Moment hierarchy for a compass-type model on the J₁–J₂ kagome lattice, K = (−1, −1, −0.3)

Spins 1/2 with Pauli matrices σ = (X, Y, Z) sit on the infinite J₁–J₂ kagome lattice. Its 2D cell has three sites (A1 to A3), and A2(0,−1) is A2 shifted by (0,−1) cells. Each cell's twelve bonds form three symmetry classes:
class 1, K₁ = −1: x-bonds A1–A2, A1–A3, A2–A3 (first neighbours, making triangles)
class 2, K₂ = −1: y-bonds A1–A2(0,−1), A1–A3(1,−1), A2–A3(1,0) (first neighbours, making triangles)
class 3, K₃ = −0.3: x-bonds A1–A2(−1,0), A1–A2(1,−1), A1–A3(1,0), A1–A3(0,−1), A2–A3(0,1), A2–A3(1,−1) (second neighbours, making separate nets)
H = Σ K σᵞᵢσᵞⱼ counts each bond once. Here γ is the bond's own axis. Bound the ground-state energy per site, e.

Bounds and proved ranges are rounded outwards (lower ends down, upper ends up). Gaps and percentages come from the printed numbers.

Let k₁, k₂, k₃ be the means of ⟨σᵞσᵞ⟩ over each class. Then e = −k₁ − k₂ − 0.6 k₃. Squares give a first bound. Products are symmetrized, so that anticommuting strings cancel, and a string outside H is bounded by ±1.
Call A1 site 0 and A2, A3, A2(0,−1), A3(1,−1), A2(−1,0), A3(1,0), A3(0,−1), A2(1,−1) sites 1 to 8, with T₁ = X₀X₁+X₀X₂, T₂ = Y₀Y₃+Y₀Y₄ and T₃ = X₀X₅+X₀X₆+X₀X₇+X₀X₈. For V = −3.2 + T₁ + 0.9 T₂ + 0.2 T₃,
  0 ≤ V² = 10.24 − 6.4 T₁ − 5.76 T₂ − 1.28 T₃ + T₁² + 1.8 T₁T₂ + 0.4 T₁T₃ + 0.81 T₂² + 0.36 T₂T₃ + 0.04 T₃².
On average T₁ = 2k₁, T₂ = 2k₂, T₃ = 4k₃, T₁² = 2 + 2k₁, T₁T₂ = 0, T₁T₃ ≤ 8, T₂² = 2 + 2k₂, T₂T₃ = 0 and T₃² ≤ 12 + 4k₃, so −10.8 k₁ − 9.9 k₂ − 4.96 k₃ ≥ −17.54.
Multiplying by 5/54 gives e ≥ −1.62408 + R, with the remainder R = −0.08334 k₂ − 0.14075 k₃ (rounded away from zero). Since k₂ ≤ 1 and k₃ ≤ 1, R ≥ −0.22409. So e ≥ −1.8482.

Any state bounds e from above. These repeat a unit along the given cell vectors, perhaps with commuting or disjoint gates on top, so that interval arithmetic can evaluate them on the infinite lattice.
optimized unit | repeated by | e ≤
three unentangled spins | (1,0) (0,1) | −1.6 + 10⁻⁶
three spins with 12 commuting gates exp(−iθSᶻSᶻ), one a bond, in local axes | (1,0) (0,1) | −1.6920
one 14-site and one 10-site cluster | (2,0) (2,−4) | −1.6804
one 14-site and one 10-site cluster joined by five 4-site gates | (2,0) (2,−4) | −1.6923

The matrix ⟨P†Q⟩ over any list of operators is positive semidefinite in every state. A ground state averaged over symmetries keeps its energy, so entries can be equated under translations and 6 point operations, and many vanish or coincide by spin symmetries and time reversal. Optimizing over the remaining entries, or moments, is a semidefinite program, whose dual certificate is verified in interval arithmetic. The list is centred on A1, with 1 included, and reach is the sum of an operator's sites' distances from the centre, in bonds. For example, with A1, A2, A2(0,−1), A2(−1,0) as sites 0 to 3, the matrix's real part includes
P \ Q | X₀ | X₁ | X₃ | iZ₀Y₂
X₀ | 1 | k₁ | k₃ | k₂
X₁ | k₁ | 1 | ⟨X₁X₃⟩ | 0
X₃ | k₃ | ⟨X₁X₃⟩ | 1 | 0
iZ₀Y₂ | k₂ | 0 | 0 | 1

rung | operators added (how many) | moments | e ≥ | relative gap to −1.6923 | uncertified k₁, k₂, k₃ | seconds
1 | X, Y, Z to reach 1 (27); H's own bond strings to reach 1 (8) | 12 | −1.7521 | 3.5% | 0.88, 0.35, 0.88 | <0.1
2 | X, Y, Z to reach 2 (93); H's own bond strings to reach 3 (54) | 229 | −1.7521 | 3.5% | 0.88, 0.35, 0.88 | 0.1
3 | other Pauli strings on bonds to reach 3 (432) | 535 | −1.7058 | 0.80% | 0.92, 0.23, 0.92 | 0.3
4 | products of spins two steps apart to reach 2 (360) | 1265 | −1.6981 | 0.34% | 0.92, 0.22, 0.92 | 1
5 | three-spin products to reach 2 (756) | 1265 | −1.6929 | 0.035% | 0.93, 0.20, 0.93 | 3
6 | H's own bond strings to reach 5 (158); other Pauli strings on bonds to reach 8 (3232); products of spins two steps apart to reach 3 (1008) | 6785 | −1.6927 | 0.024% | 0.93, 0.20, 0.93 | 150
Three-spin products live on connected triples.

Starting from rung 5's −1.6929, each group of operators is either dropped or extended by one shell, and the extensions' gains were used to choose rung 6:
operators | e ≥ if dropped | next reach (how many) | moments | e ≥ if extended
X, Y, Z | −1.6929 | 3 (201) | 1841 | −1.6929
H's own bond strings | −1.6930 | 4 (90) | 1737 | −1.6928
other Pauli strings on bonds | −1.6933 | 4 (720) | 1591 | −1.6928
products of spins two steps apart | −1.6930 | 3 (1008) | 2467 | −1.6928
three-spin products | −1.6981 | not run | – | –

Rung 6 raises the −1.8482 worked out above to −1.6927, with a separate certificate that isn't printed. So −1.6927 ≤ e ≤ −1.6923. Diagonalizing 12 sites with periods (2,0) (0,2) gives an uncertified −1.6929, which the lower bound rules out for the infinite lattice. Minimizing and maximizing a mean under rung 5 and e ≤ −1.6923 bounds it too.
symmetry-averaged mean | rung 6, uncertified | best trial state | proved range
k₁ | 0.931 | 0.932 | 0.919 to 0.941
k₂ | 0.203 | 0.201 | 0.187 to 0.222
k₃ | 0.931 | 0.932 | 0.918 to 0.941

At other values of K₃, rung 5 and a state with commuting gates, its repeating unit and angles chosen afresh for each row, give these bounds, beside the rung's uncertified means:
K₃ | e ≥ | e ≤ | relative gap | k₁ | k₂ | k₃
−0.9 | −2.8490 | −2.8489 | 0.0035% | 0.98 | 0.10 | 0.98
−0.7 | −2.4582 | −2.4579 | 0.012% | 0.97 | 0.12 | 0.97
−0.5 | −2.0715 | −2.0711 | 0.019% | 0.96 | 0.15 | 0.96
−0.1 | −1.3364 | −1.3304 | 0.45% | 0.84 | 0.34 | 0.81
0.1 | −1.2603 | −1.2182 | 3.5% | 0.69 | 0.53 | −0.22
0.5 | −1.4740 | −1.4487 | 1.7% | 0.83 | 0.35 | −0.29